A one-dimensional cluster A₃B₂ with contact forces

The real line holds three bosons A of mass 5 and two bosons B of mass 3. H = Σpᵢ²/2mᵢ + Σgᵢⱼδ(xᵢ − xⱼ) over ten pairs (ħ = 1), where g(AA) = −1, g(AB) = −2 and g(BB) = 1. Is A₃B₂ stable, and where is the bottom E of its spectrum?

Decimal bounds, including those on the margin of stability, are rounded outwards (lower ones down, upper ones up). Percentages come from the printed bounds.

A pair of reduced mass μ has the cusp exp(−κ|x|), with κ = −μg: κ(AA) = 1 × 5/2 = 5/2, κ(AB) = 2 × 15/8 = 15/4 and κ(BB) = −1 × 3/2 = −3/2. So A₂ is bound at −½ × 5/2 × 1 = −5/4 and AB is bound at −½ × 15/4 × 2 = −15/4.

Hall–Post: the internal kinetic energy is the sum of the pairs' relative ones with weights (mᵢ + mⱼ)/21, and each weight divides that pair's energy. Dropping the BB repulsion leaves E ≥ −3 × (5/4)/(10/21) − 6 × (15/4)/(8/21) = −1071/16 = −66.9375.

Barta: E is at least the least Hψ/ψ of any positive ψ. The product ψ of the ten cusps cancels every δ, and decays in each gap at the rate a = Σκ of the pairs spanning it. With vᵢ = −∂ᵢ ln ψ/mᵢ, the six orderings up to reflection have
ordering | a | v | Hψ/ψ = −Σ½mv² | probability
AAABB | 25/2, 20, 45/2, 39/4 | −5/2, −3/2, −1/2, 17/4, 13/4 | −125/8 − 45/8 − 5/8 − 867/32 − 507/32 = −1037/16 | 0.1263
AABAB | 25/2, 20, 59/4, 39/4 | −5/2, −3/2, 7/4, 1, 13/4 | −125/8 − 45/8 − 147/32 − 5/2 − 507/32 = −707/16 | 0.1927
AABBA | 25/2, 20, 59/4, 25/2 | −5/2, −3/2, 7/4, 3/4, 5/2 | −125/8 − 45/8 − 147/32 − 27/32 − 125/8 = −677/16 | 0.1503
ABAAB | 25/2, 59/4, 59/4, 39/4 | −5/2, −3/4, 0, 1, 13/4 | −125/8 − 27/32 − 5/2 − 507/32 = −557/16 | 0.2613
ABABA | 25/2, 59/4, 59/4, 25/2 | −5/2, −3/4, 0, 3/4, 5/2 | −125/8 − 27/32 − 27/32 − 125/8 = −527/16 | 0.1019
BAAAB | 39/4, 59/4, 59/4, 39/4 | −13/4, −1, 0, 1, 13/4 | −507/32 − 5/2 − 5/2 − 507/32 = −587/16 | 0.1675
The least value, in AAABB, proves E ≥ −1037/16 = −64.8125. The probabilities go as 1/Πa, halved for ABABA and BAAAB with no separate mirror image, and averaging with their unrounded values gives E ≤ −41.6590.

The v need not be a gradient. Squaring ∂ᵢ + mᵢvᵢ proves E ≥ −max Σ½mv² whenever the separation speeds of two neighbours, before and after their exchange, add up to at least −2g: 2 for AA, 4 for AB and −2 for BB. The optimum rounds to this, with v reversed and negated in mirror images.
ordering | v | Σ½mv²
AAABB | −2.19, −1.19, −0.19, 3.46, 2.46 | 42.65555
AABAB | −2.47, −1.47, 1.03, 1.38, 3.21 | 42.463
AABBA | −2.46, −1.46, 1.53, 0.53, 2.7 | 42.6157
ABAAB | −2.74, −1.28, 0.22, 1.22, 3.42 | 42.6132
ABABA | −2.81, −1.01, 0, 1.01, 2.81 | 42.5408
BAAAB | −3.54, −1, 0, 1, 3.54 | 42.5948
In ABAAB, for instance, AB has 1.46 + 2.54 = 4 with BAAAB, BA has 1.5 + 2.5 = 4 with AABAB, AA has 2 × 1 = 2 and AB has 2.2 + 1.8 = 4 with ABABA. Hence E ≥ −42.65555.

For an upper bound, let the rate in a gap depend freely on the two groups that it separates: a = 12.8 for A–A₂B₂, 9.8 for B–A₃B, 19.6 for A₂–AB₂, 15.7 for AB–A₂B and 20.4 for B₂–A₃.
ordering | probability | v | Σ½mv² | contacts Σga
AAABB | 0.1516 | −2.56, −1.36, −0.16, 53/15, 49/15 | 55.81 | −12.8 − 19.6 − 40.8 + 9.8 = −63.4
AABAB | 0.1970 | −2.56, −1.36, 1.3, 1.18, 49/15 | 43.03 | −12.8 − 39.2 − 31.4 − 19.6 = −103
AABBA | 0.1508 | −2.56, −1.36, 1.3, 29/30, 2.56 | 41.33 | −12.8 − 39.2 + 15.7 − 25.6 = −61.9
ABAAB | 0.2459 | −2.56, −29/30, 0, 1.18, 49/15 | 37.27 | −25.6 − 31.4 − 15.7 − 19.6 = −92.3
ABABA | 0.0941 | −2.56, −29/30, 0, 29/30, 2.56 | 35.57 | −25.6 − 31.4 − 31.4 − 25.6 = −114
BAAAB | 0.1606 | −49/15, −1.18, 0, 1.18, 49/15 | 38.98 | −19.6 − 15.7 − 15.7 − 19.6 = −70.6
The unrounded entries give E ≤ −42.0586, and sums of 3, 8 and 24 such functions, with identical particles told apart and then symmetrized, give −42.1308, −42.2581 and −42.2866 (5.2 s).

Against E ≤ −42.2866, relative gaps are 58% for Hall–Post, 53% for Barta and 0.70% for the unrounded v, whose bound is −42.5821 (10 ms). Dropping the BB repulsion lowers that to −46.632. Uncertified, the optimum's multipliers (and the trial state) give probability 0.229 (0.242) to ABAAB, 0.204 (0.206) to AABAB and 0.190 (0.168) to AAABB, the trial state's three likeliest orderings, while ⟨δ⟩ is 5.98 (6.05) for AA, 5.90 (5.84) for AB and 3.60 (3.75) for BB.

The same bound on the fragments gives thresholds of at least −24.4639 for B + A₃B, at least −20.2870 for A + A₂B₂, at least −15.2639 for AB + A₂B, at least −7.6633 for A₂ + AB₂ and −5 for B₂ + A₃. So A₃B₂ is stable, by at least 17.8227, or about 42% of |E|.